Bosons with pair hopping on the zincblende lattice at filling 1

Each site of the infinite zincblende lattice (the diamond net, with A and B sites alternating) holds any number of bosons, n = b†b. An A site (1/2 of all) has 4 neighbours, and a B site has 4 neighbours.
H = −Σ_⟨ij⟩ K_ij + Σ u_i, with K_ij = b_i†b_j + 0.1b_i†²b_j² + h.c. and u = (3/2)n(n − 1), to which B sites add 2n.
Bound e, the lowest energy per site at mean density ⟨n⟩ = 1.

Bounds and percentage ranges are rounded outwards (lower ends down, upper ends up). Gaps and other percentages come from the printed numbers.

Anderson's bound writes H as a sum of overlapping cluster Hamiltonians h, each at least its lowest level. A chemical potential handles the density: replacing u by v = u + n shifts e by 1. Each h conserves N = Σ n, so small N can be diagonalized (levels at or near the minimum are rounded down, to certified floors). For the tail of large N, h is bounded by a sum of one-site floors, since K_ij ≤ κ_i + κ_j with κ = 0.9n + 0.1n².
A bond, from A to B, has h = −K₁₂ + ¼v₁ + ¼v₂. On |0, 2⟩, |1, 1⟩, |2, 0⟩ it is [9/4, −√2, −0.2; −√2, 1, −√2; −0.2, −√2, 5/4]. For N = 0…4 the lowest levels are 0, −0.531, −0.7839, −0.763, −0.467. For whole n the floor is 0.275n² − 1.025n ≥ 0.6n − 2.4 on A and 0.275n² − 0.525n ≥ 0.6n − 1.15 on B, so h ≥ 0.6N − 3.55, which is at least −0.55 from N = 5 on. So e ≥ −1 + 2 × (−0.7839) ≥ −2.568.

For the star of bonds around a B site, let h be u + 1.23n at the centre, plus the mean of u + 1.23n − 4K over its 4 neighbours. For N = 0…8 the lowest levels are 0, −0.708, −1.271, −1.694, −1.978, −2.1201, −2.1192, −1.974, −1.684, and none is below −1.249 from there to N = 13. For whole n the floor is 1.1n² − 1.87n ≥ 0.6n − 1.37 on the centre and 0.275n² − 0.9675n ≥ 0.6n − 2.2275 on each of 4 tips, so h ≥ 0.6N − 10.28, which is at least −1.88 from N = 14 on. The stars add up to H with u replaced by u + 1.23n, so e ≥ −1.23 + 1/2 × (−2.1201) ≥ −2.291.

Trial states bound e from above. The best Gutzwiller product of one-site states that was found has probabilities P(0), P(1), … ≈ 0.233, 0.457, 0.243, 0.058, 0.008, 0.001, <0.001, … with |⟨b⟩| = 1.05 on A, and 0.383, 0.425, 0.158, 0.030, 0.004, <0.001, … with |⟨b⟩| = 0.91 on B. From its unrounded amplitudes, on-site energy 1.968 and hopping −4.109 give e ≤ −2.141. Products of clusters of 2 sites, holding 1/4 of the bonds, give −2.147. Those of 4 sites, holding 3/8 of the bonds, give −2.150.

In the table, a cluster's bonds first have equal weights within a class, each with its share of its ends. Then each u, n and bond gets its own weight. The chemical potential is optimized for every entry. Sectors up to the listed N are certified one by one, on symmetric states, which hold the lowest level by Perron–Frobenius. A double star is a bond and every bond that touches it. Gaps from the reweighted bounds to −2.150 are relative to T = 4.10, the size of the hopping energy in the cluster product.
clusters | sites | N ≤ | states in the largest sector | e ≥ (equal) | e ≥ (reweighted) | gap | seconds
bonds | 2 | 24 | 25 | −2.568 | −2.568 | 10% | 0.06
stars | 5, 5 | 13 | 194 | −2.297 | −2.290 | 3.4% | 0.4
hexagons | 6 | 15 | 2706 | −2.300 | −2.300 | 3.7% | 0.4
double stars | 8 | 24 | 143468 | −2.262 | −2.251 | 2.5% | 98

Once averaged over the lattice's symmetries, a state has the same ⟨n⟩, ⟨u⟩ and ⟨K⟩ throughout each class, and reweighting exploits that. The optimum of the equally weighted double stars has these uncertified averages:
part | averages | its best share of the class's u or K
α: 1 B site of degree 4 | ⟨n⟩ = 0.84, ⟨u⟩ = 2.42 | 0.75
β: 1 A site of degree 4 | ⟨n⟩ = 1.16, ⟨u⟩ = 1.29 | 0.63
γ: 3 B sites of degree 1 | ⟨n⟩ = 0.84, ⟨u⟩ = 2.37 | 0.25
δ: 3 A sites of degree 1 | ⟨n⟩ = 1.16, ⟨u⟩ = 1.24 | 0.37
1 bond α–β | ⟨K⟩ = 2.00 | 0.30
3 bonds β–γ | ⟨K⟩ = 2.06 | 0.29
3 bonds α–δ | ⟨K⟩ = 2.05 | 0.41
After reweighting, ⟨u⟩ = 2.42 on B sites, ⟨u⟩ = 1.28 on A sites and ⟨K⟩ = 2.05 on bonds. Leaving the weights of n, of u or of the bonds unoptimized gives −2.251, −2.257 or −2.260. With all weights free, also making equivalent sites agree on every P(n) up to n = 4 adds nothing visible. At the reweighted optimum (−2.251) the 8-site cluster has N = 8. Thus −2.251 ≤ e ≤ −2.150, and the Gutzwiller bound is too high by 0.21% to 2.7% of T.

With the hopping scaled by s, using reweighted stars:
s | e ≥ | Gutzwiller e ≤ | its largest |⟨b⟩|
1/4 | 0.551 | 0.648 | 0.92
1/2 | −0.314 | −0.178 | 1.03
3/4 | −1.278 | −1.131 | 1.05
5/4 | −3.327 | −3.180 | 1.05
As e is concave in s, the true hopping energy at s = 1 is at least (−3.327 + 2.15)/0.25 = −4.708 and at most (−2.15 + 0.314)/0.5 = −3.672.